A sum of squares for the XY model on an infinite two-leg ladder

Each site has a spin ½ with Pauli matrices X, Y, Z, and a string is a product of these. H is the sum of h over all shifts of the site numbers by multiples of 2. Enclose the ground-state energy per cell, e₀, for
  (a) h = −2X₁X₂ − 2X₁X₃ − 2X₂X₄ − Y₁Y₂ + Y₁Y₃ + Y₂Y₄
  (b) h = X₁X₂ + X₁X₃ + X₂X₄ + 2Y₁Y₂ + 3Y₁Y₃ + 3Y₂Y₄

Bounds are rounded outwards (lower ones down, upper ones up). Unless stated otherwise, percentages come from the rounded numbers as printed.

(a) Giving each term its own lowest eigenvalue, e₀ ≥ −9. The aim is to write the energy as a constant plus squares A†A, whose means cannot be negative. H is unchanged by shifts. Average the ground state over them, and write ≃ between operators that then have equal means. In A†A, two strings with real coefficients leave a cross term only if they commute, and a relative factor i reverses that. Take
  A₁ = 10 + 2Y₁Y₃ + 3Y₂Y₄ − 6X₃X₄ − 3X₃X₅ − iY₃Z₅X₆
    A₁†A₁ = 159 + 40Y₁Y₃ + 60Y₂Y₄ − 120X₃X₄ − 60X₃X₅ + 12Y₁Y₂Y₃Y₄ − 18Y₂X₃Y₄X₅ + 36X₄X₅ − 12Z₃X₄Z₅X₆ ≃ 159 + 40Y₁Y₃ + 60Y₂Y₄ − 120X₁X₂ − 60X₁X₃ + 12Y₁Y₂Y₃Y₄ − 18Y₂X₃Y₄X₅ + 36X₂X₃ − 12Z₁X₂Z₃X₄
  A₂ = 5 − 2X₁X₃ − 2X₂X₄ − Y₁Y₂ − Y₃Y₄ − X₂X₃
    A₂² = 36 − 20X₁X₃ − 20X₂X₄ − 10Y₁Y₂ − 10Y₃Y₄ − 10X₂X₃ + 8X₁X₂X₃X₄ + 4X₁X₂ + 4X₃X₄ + 2Y₁Y₂Y₃Y₄ ≃ 36 − 20X₁X₃ − 20X₂X₄ − 20Y₁Y₂ − 10X₂X₃ + 8X₁X₂X₃X₄ + 8X₁X₂ + 2Y₁Y₂Y₃Y₄
  A₃ = Y₁Y₃ − 3Y₂Y₄ − X₃X₅ − 3iY₂Z₄X₆
    A₃†A₃ = 20 − 6Y₁Y₂Y₃Y₄ + 6Y₂X₃Y₄X₅ − 18X₄X₆ ≃ 20 − 6Y₁Y₂Y₃Y₄ + 6Y₂X₃Y₄X₅ − 18X₂X₄
  A₄ = 5X₁X₂ + 4Y₁Y₃ − 3X₃X₄ + 4iZ₁X₂Y₃
    A₄†A₄ = 66 − 30X₁X₂X₃X₄ + 40Y₁Y₃ − 32X₁X₂ + 24Z₁X₂Z₃X₄
Let W = 2A₁†A₁ + 6A₂² + 6A₃†A₃ + A₄†A₄, and compare it with the energy term by term:
operator | coefficient in W | in 120h
X₁X₂ | 2·(−120) + 6·8 − 32 = −224 | −240
X₁X₃ | 2·(−60) + 6·(−20) = −240 | −240
X₂X₄ | 6·(−20) + 6·(−18) = −228 | −240
Y₁Y₂ | 6·(−20) = −120 | −120
Y₁Y₃ | 2·40 + 40 = 120 | 120
Y₂Y₄ | 2·60 = 120 | 120
Y₁Y₂Y₃Y₄ | 2·12 + 6·2 + 6·(−6) = 0 | 0
Y₂X₃Y₄X₅ | 2·(−18) + 6·6 = 0 | 0
X₂X₃ | 2·36 + 6·(−10) = 12 | 0
Z₁X₂Z₃X₄ | 2·(−12) + 24 = 0 | 0
X₁X₂X₃X₄ | 6·8 − 30 = 18 | 0
1 | 2·159 + 6·36 + 6·20 + 66 = 720 | 0
So 120h ≃ W − 720 − 16X₁X₂ − 12X₂X₄ − 12X₂X₃ − 18X₁X₂X₃X₄. As ⟨W⟩ ≥ 0 and no string's mean exceeds 1 in size, e₀ ≥ (−720 − 16 − 12 − 12 − 18)/120 = −389/60 ≥ −6.4834.

For an upper bound, take the state (unnormalized, with Z = 1 on ↑), repeated every two sites:
  6|↑↑⟩ − 7|↑↓⟩ − 7|↓↑⟩ + 6|↓↓⟩ on sites 1 and 2, with ⟨X₁⟩ = ⟨X₂⟩ = −84/85, ⟨Y₁⟩ = ⟨Y₂⟩ = 0, ⟨X₁X₂⟩ = 1, ⟨Y₁Y₂⟩ = 13/85
A term's mean is the product of its parts' means in the blocks. This gives ⟨h⟩ = −2 − 2·(−84/85)·(−84/85) − 2·(−84/85)·(−84/85) − 13/85 ≤ −6.0593.

Hence −6.4834 ≤ e₀ ≤ −6.0593, a gap of 7.0% of the trial energy's depth below the spectrum's mean (at 0). A ring of 12 sites gives −6.196 (uncertified). Of the unrounded lower bound's slack in that ring, in shares rounded to add up, the squares in turn hold 42%, 13%, 27%, 11%, and the leftover terms 7%.

(b) Term by term, e₀ ≥ −11. Average as before. Take
  A₁ = 12 + 6Y₁Y₃ + 2X₃X₄ + 2X₃X₅ − 5Y₂Y₃
    A₁² = 213 + 144Y₁Y₃ + 48X₃X₄ + 48X₃X₅ − 120Y₂Y₃ − 60Y₁Y₂ + 8X₄X₅ ≃ 213 + 144Y₁Y₃ + 48X₁X₂ + 48X₁X₃ − 120Y₂Y₃ − 60Y₁Y₂ + 8X₂X₃
  A₂ = X₁X₂ − X₁X₃ − iZ₁Y₂X₃
    A₂†A₂ = 3 − 2X₂X₃ + 2Y₁Y₂
  A₃ = 3 + 4Y₂Y₄ + 2Y₃Y₄ − 2iY₂Z₄X₆ + iY₃Z₄X₆ + 3Y₂Y₃
    A₃†A₃ = 43 + 36Y₂Y₄ + 36Y₃Y₄ + 30Y₂Y₃ + 12X₄X₆ ≃ 43 + 36Y₂Y₄ + 36Y₁Y₂ + 30Y₂Y₃ + 12X₂X₄
Let W = A₁² + 4A₂†A₂ + 4A₃†A₃:
operator | in W | in 48h
X₁X₂ | 48 | 48
X₁X₃ | 48 | 48
X₂X₄ | 4·12 = 48 | 48
Y₁Y₂ | −60 + 4·2 + 4·36 = 92 | 96
Y₁Y₃ | 144 | 144
Y₂Y₄ | 4·36 = 144 | 144
Y₂Y₃ | −120 + 4·30 = 0 | 0
X₂X₃ | 8 + 4·(−2) = 0 | 0
1 | 213 + 4·3 + 4·43 = 397 | 0
So 48h ≃ W − 397 + 4Y₁Y₂. Thus e₀ ≥ (−397 − 4)/48 = −401/48 ≥ −8.3542.

For an upper bound, take these blocks side by side, repeated every four sites:
  i|↑↑⟩ − |↑↓⟩ + |↓↑⟩ + i|↓↓⟩ on sites 2 and 4, with ⟨X₂⟩ = ⟨X₄⟩ = ⟨X₂X₄⟩ = 0, ⟨Y₂⟩ = ⟨Y₂Y₄⟩ = −1, ⟨Y₄⟩ = 1
  i|↑↑⟩ − |↑↓⟩ + |↓↑⟩ + i|↓↓⟩ on sites 3 and 5, with ⟨X₃⟩ = ⟨X₅⟩ = ⟨X₃X₅⟩ = 0, ⟨Y₃⟩ = ⟨Y₃Y₅⟩ = −1, ⟨Y₅⟩ = 1
The terms of h and of its shift by 2 give e₀ ≤ [2·(−1) + 3·(−1) + 3·(−1) + 2·(−1) + 3·(−1) + 3·(−1)]/2 = −8.

Hence −8.3542 ≤ e₀ ≤ −8, a gap of 4.4% of the trial energy's depth below the spectrum's mean (at 0). A ring of 12 sites gives −8.145. The squares hold 47%, 40%, 12%, and the leftover terms 1%.